Order of two Bloch levels at A in a tetragonal lattice with space group P4₂/mcm

A particle in the infinite continuum has H = −∇² + V, with

V = 0.6 C₁ − 0.3 C₂ + C₃
C₁ = cos x cos y
C₂ = cos x cos 2z + cos y cos 2z
C₃ = sin x sin y cos z

The coordinates are the phases bᵢ·r of the cell's reciprocal basis, so ∇² = ∂x² + ∂y² + 0.25∂z², with energies in units of ħ²b₁²/2m. Reciprocal vectors G = (h, j, l) have integer entries, and |G|² = h² + j² + 0.25l².

At Bloch vector k = (1/2, 1/2, 1/2), sector A is even under (x, y, z) → (−y, −x, z), and odd under (x, y, −z) and (−x, −y, z). Sector B is even under (y, x, z), and odd under (−y, −x, z) and (x, y, −z). Bound their lowest levels, E_A and E_B, and Δ = E_B − E_A.

Bounds are rounded outwards (lower ones down, upper ones up). Percentages and bounds on Δ come from the printed numbers.

Term by term V ≥ −(0.6×1 + 0.3×2 + 1×1) = −2.2, and subdividing the cell proves V ≥ v = −1.06.

Sector A has symmetrized waves of kinetic energy 0.5625, 1.0625, 2.0625, …, of which 14 are needed.

function | kinetic energy t | mean square
f₁ = sin(x/2 − y/2) sin(z/2) | 0.5625 | 1/4
f₂ = sin(x/2 − y/2) sin(3z/2) | 1.0625 | 1/4
f₃ = sin(3x/2 + y/2) sin(z/2) − sin(x/2 + 3y/2) sin(z/2) | 2.5625 | 1/2
f₄ = sin(3x/2 + y/2) sin(3z/2) − sin(x/2 + 3y/2) sin(3z/2) | 3.0625 | 1/2
f₅ = sin(3x/2 − y/2) sin(3z/2) + sin(x/2 − 3y/2) sin(3z/2) | 3.0625 | 1/2
f₆ = sin(3x/2 − y/2) sin(5z/2) + sin(x/2 − 3y/2) sin(5z/2) | 4.0625 | 1/2
f₇ = sin(3x/2 − 3y/2) sin(z/2) | 4.5625 | 1/4
f₈ = sin(3x/2 − 3y/2) sin(3z/2) | 5.0625 | 1/4
f₉ = sin(5x/2 − y/2) sin(z/2) + sin(x/2 − 5y/2) sin(z/2) | 6.5625 | 1/2
f₁₀ = sin(5x/2 + y/2) sin(3z/2) − sin(x/2 + 5y/2) sin(3z/2) | 7.0625 | 1/2
f₁₁ = sin(5x/2 − y/2) sin(3z/2) + sin(x/2 − 5y/2) sin(3z/2) | 7.0625 | 1/2
f₁₂ = sin(5x/2 + y/2) sin(5z/2) − sin(x/2 + 5y/2) sin(5z/2) | 8.0625 | 1/2
f₁₃ = sin(5x/2 + 3y/2) sin(z/2) − sin(3x/2 + 5y/2) sin(z/2) | 8.5625 | 1/2
f₁₄ = sin(5x/2 + 3y/2) sin(3z/2) − sin(3x/2 + 5y/2) sin(3z/2) | 9.0625 | 1/2

C₁f₁ = −(1/4) f₁ + (1/4) f₃ + (1/4) f₇
C₂f₁ = −(1/4) f₅ + (1/4) f₆
C₃f₁ = (1/8) f₁ − (1/8) f₂ + (1/8) f₃ − (1/8) f₄ − (1/8) f₇ + (1/8) f₈
Vf₁ = −0.025 f₁ − 0.125 f₂ + 0.275 f₃ − 0.125 f₄ + 0.075 f₅ − 0.075 f₆ + 0.025 f₇ + 0.125 f₈
C₁f₃ = (1/2) f₁ − (1/4) f₃ + (1/4) f₉ + (1/4) f₁₃
C₂f₃ = −(1/4) f₅ + (1/4) f₆ − (1/4) f₁₀ + (1/4) f₁₂
C₃f₃ = (1/4) f₁ − (1/4) f₂ + (1/8) f₃ − (1/8) f₄ − (1/8) f₉ + (1/8) f₁₁ + (1/8) f₁₃ − (1/8) f₁₄
Vf₃ = 0.55 f₁ − 0.25 f₂ − 0.025 f₃ − 0.125 f₄ + 0.075 f₅ − 0.075 f₆ + 0.025 f₉ + 0.075 f₁₀ + 0.125 f₁₁ − 0.075 f₁₂ + 0.275 f₁₃ − 0.125 f₁₄

So f₁ has energy θ = 0.5625 − 0.025 = 0.5375, and squared couplings (after normalization) w₂ = 0.125² = 0.015625, w₃ = 0.275²×2 = 0.15125, w₄ = 0.125²×2 = 0.03125, w₅ = 0.075²×2 = 0.01125, w₆ = 0.075²×2 = 0.01125, w₇ = 0.025² = 0.000625 and w₈ = 0.125² = 0.015625. Orthogonal to f₁ and f₃, H ≥ t + v ≥ 1.0625 − 1.06 = 0.0025. So E = −0.031 is a lower bound if the Schur complement of H − E on f₁ and f₃ is nonnegative. Each other function lowers that by at most the product of its couplings over t + v − E, which leaves 1/4 × [[a, b], [b, c]], with
a = 0.5685 − 0.015625/0.0335 − 0.0425/2.0335 − 0.01125/3.0335 − 0.000625/3.5335 − 0.015625/4.0335 ≥ 0.0734
c = 5.137 − 0.0625/0.0335 − 0.0425/2.0335 − 0.01125/3.0335 − 0.00125/5.5335 − 0.0425/6.0335 − 0.01125/7.0335 − 0.15125/7.5335 − 0.03125/8.0335 ≥ 3.2138
|b| = |0.55 − 0.03125/0.0335 − 0.0425/2.0335 − 0.01125/3.0335| ≤ 0.4075
As a > 0 and ac ≥ b², E_A ≥ −0.031. From above, f₁ + u f₃ has energy (0.5375 + 1.1 u + 5.075 u²)/(1 + 2 u²), and u = −0.13 gives E_A ≤ 0.465.

Sector B starts at t = 0.5625, 1.0625, 2.0625, …, of which 13 are needed.

function | t | mean square
g₁ = sin(x/2 + y/2) sin(z/2) | 0.5625 | 1/4
g₂ = sin(x/2 + y/2) sin(3z/2) | 1.0625 | 1/4
g₃ = sin(x/2 + y/2) sin(5z/2) | 2.0625 | 1/4
g₄ = sin(3x/2 + y/2) sin(z/2) + sin(x/2 + 3y/2) sin(z/2) | 2.5625 | 1/2
g₅ = sin(3x/2 − y/2) sin(z/2) − sin(x/2 − 3y/2) sin(z/2) | 2.5625 | 1/2
g₆ = sin(3x/2 + y/2) sin(3z/2) + sin(x/2 + 3y/2) sin(3z/2) | 3.0625 | 1/2
g₇ = sin(3x/2 − y/2) sin(3z/2) − sin(x/2 − 3y/2) sin(3z/2) | 3.0625 | 1/2
g₈ = sin(3x/2 + y/2) sin(5z/2) + sin(x/2 + 3y/2) sin(5z/2) | 4.0625 | 1/2
g₉ = sin(3x/2 − y/2) sin(5z/2) − sin(x/2 − 3y/2) sin(5z/2) | 4.0625 | 1/2
g₁₀ = sin(3x/2 + 3y/2) sin(z/2) | 4.5625 | 1/4
g₁₁ = sin(3x/2 + 3y/2) sin(3z/2) | 5.0625 | 1/4
g₁₂ = sin(3x/2 + y/2) sin(7z/2) + sin(x/2 + 3y/2) sin(7z/2) | 5.5625 | 1/2
g₁₃ = sin(3x/2 + 3y/2) sin(5z/2) | 6.0625 | 1/4

C₁g₁ = −(1/4) g₁ + (1/4) g₅ + (1/4) g₁₀
C₂g₁ = −(1/4) g₆ + (1/4) g₈
C₃g₁ = −(1/8) g₁ + (1/8) g₂ − (1/8) g₅ + (1/8) g₇ + (1/8) g₁₀ − (1/8) g₁₁
Vg₁ = −0.275 g₁ + 0.125 g₂ + 0.025 g₅ + 0.075 g₆ + 0.125 g₇ − 0.075 g₈ + 0.275 g₁₀ − 0.125 g₁₁
C₁g₂ = −(1/4) g₂ + (1/4) g₇ + (1/4) g₁₁
C₂g₂ = −(1/4) g₄ + (1/4) g₁₂
C₃g₂ = (1/8) g₁ + (1/8) g₃ + (1/8) g₅ + (1/8) g₉ − (1/8) g₁₀ − (1/8) g₁₃
Vg₂ = 0.125 g₁ − 0.15 g₂ + 0.125 g₃ + 0.075 g₄ + 0.125 g₅ + 0.15 g₇ + 0.125 g₉ − 0.125 g₁₀ + 0.15 g₁₁ − 0.075 g₁₂ − 0.125 g₁₃

Here θ = 0.5625 − 0.275 = 0.2875, and w₂ = 0.125² = 0.015625, w₅ = 0.025²×2 = 0.00125, w₆ = 0.075²×2 = 0.01125, w₇ = 0.125²×2 = 0.03125, w₈ = 0.075²×2 = 0.01125, w₁₀ = 0.275² = 0.075625 and w₁₁ = 0.125² = 0.015625. Keeping g₁ and g₂, with E = 0.209 below 2.0625 − 1.06:
a = 0.0785 − 0.00125/1.2935 − 0.0425/1.7935 − 0.01125/2.7935 − 0.075625/3.2935 − 0.015625/3.7935 ≥ 0.0227
c = 0.7035 − 0.015625/0.7935 − 0.0425/1.2935 − 0.045/1.7935 − 0.03125/2.7935 − 0.015625/3.2935 − 0.0225/3.7935 − 0.01125/4.2935 − 0.015625/4.7935 ≥ 0.5981
|b| = |0.125 − 0.00625/1.2935 − 0.0375/1.7935 + 0.034375/3.2935 + 0.01875/3.7935| ≤ 0.1147
As a > 0 and ac ≥ b², E_B ≥ 0.209. From above, g₁ + u g₂ has energy (0.2875 + 0.25 u + 0.9125 u²)/(1 + u²), and u = −0.19 gives E_B ≤ 0.264.

So far −0.256 ≤ Δ ≤ 0.295, which leaves the order open. Now let P project on a sector's n functions of least kinetic energy, listed above or not. Ritz's upper bound ignores the rest. Schur's lower bound keeps the couplings to them, but lowers V to −1.06 among them. Aronszajn's lowers W = V + 1.06 ≥ 0 to WP(PWP)⁻¹PW, and also bounds the second level, which Temple's inequality needs.

sector | n | Ritz (upper) | Schur | Aronszajn | Temple | (upper − best lower)/splitting | time
A | 1 | 0.54 | −0.04 | −0.02 | no bound | 274% | 4 ms
A | 3 | 0.50 | 0.36 | 0.38 | −0.07 | 59% | 4 ms
A | 7 | 0.438 | 0.426 | 0.426 | 0.343 | 5.9% | 4 ms
A | 16 | 0.42958 | 0.42891 | 0.42893 | 0.41886 | 0.32% | 6 ms
A | 37 | 0.429026 | 0.429011 | 0.429011 | 0.428650 | 0.0073% | 10 ms
A | 84 | 0.42901298 | 0.42901287 | 0.42901287 | 0.42900862 | 5.4×10⁻⁵% | 17 ms
B | 1 | 0.29 | −0.06 | −0.03 | no bound | 156% | 4 ms
B | 3 | 0.264 | 0.209 | 0.213 | −0.018 | 25% | 5 ms
B | 7 | 0.252 | 0.215 | 0.217 | 0.050 | 17% | 4 ms
B | 16 | 0.22472 | 0.22447 | 0.22447 | 0.22149 | 0.12% | 5 ms
B | 37 | 0.224562 | 0.224495 | 0.224496 | 0.223386 | 0.032% | 8 ms
B | 84 | 0.22450151 | 0.22450139 | 0.22450139 | 0.22449797 | 5.9×10⁻⁵% | 20 ms

Hence −0.20451159 ≤ Δ ≤ −0.20451136, and B is lower. Among all the levels at this k (uncertified), E_A is shared by bands 5 and 6 and E_B is shared by bands 1 and 2.

First-order perturbation theory gives Δ = −0.25. Second order gives 0.5375 − 0.015625/0.5 − 0.15125/2 − 0.0425/2.5 − 0.01125/3.5 − 0.000625/4 − 0.015625/4.5 ≈ 0.407 for A, which is provably too low, by about 11% of |Δ|. For B it gives 0.2875 − 0.015625/0.5 − 0.00125/2 − 0.0425/2.5 − 0.01125/3.5 − 0.075625/4 − 0.015625/4.5 ≈ 0.213, which is provably too low, by about 5.6% of |Δ|.

Against E_B ≈ 0.22450, at n = 7 the Ritz value, 0.25188, is 0.02738 too high and the Schur bound, 0.21530, is 0.00920 too low. The omitted part of the state has mean kinetic energy 4.6 and mean potential 0.03 (uncertified), where the bound assumes −1.06. Giving every omitted function the least of their kinetic energies, 3.5625, makes the Schur bound 0.19885, which multiplies its error by 2.8. Using the floor −2.2 instead makes the Schur bound 0.19607, which multiplies its error by 3.1.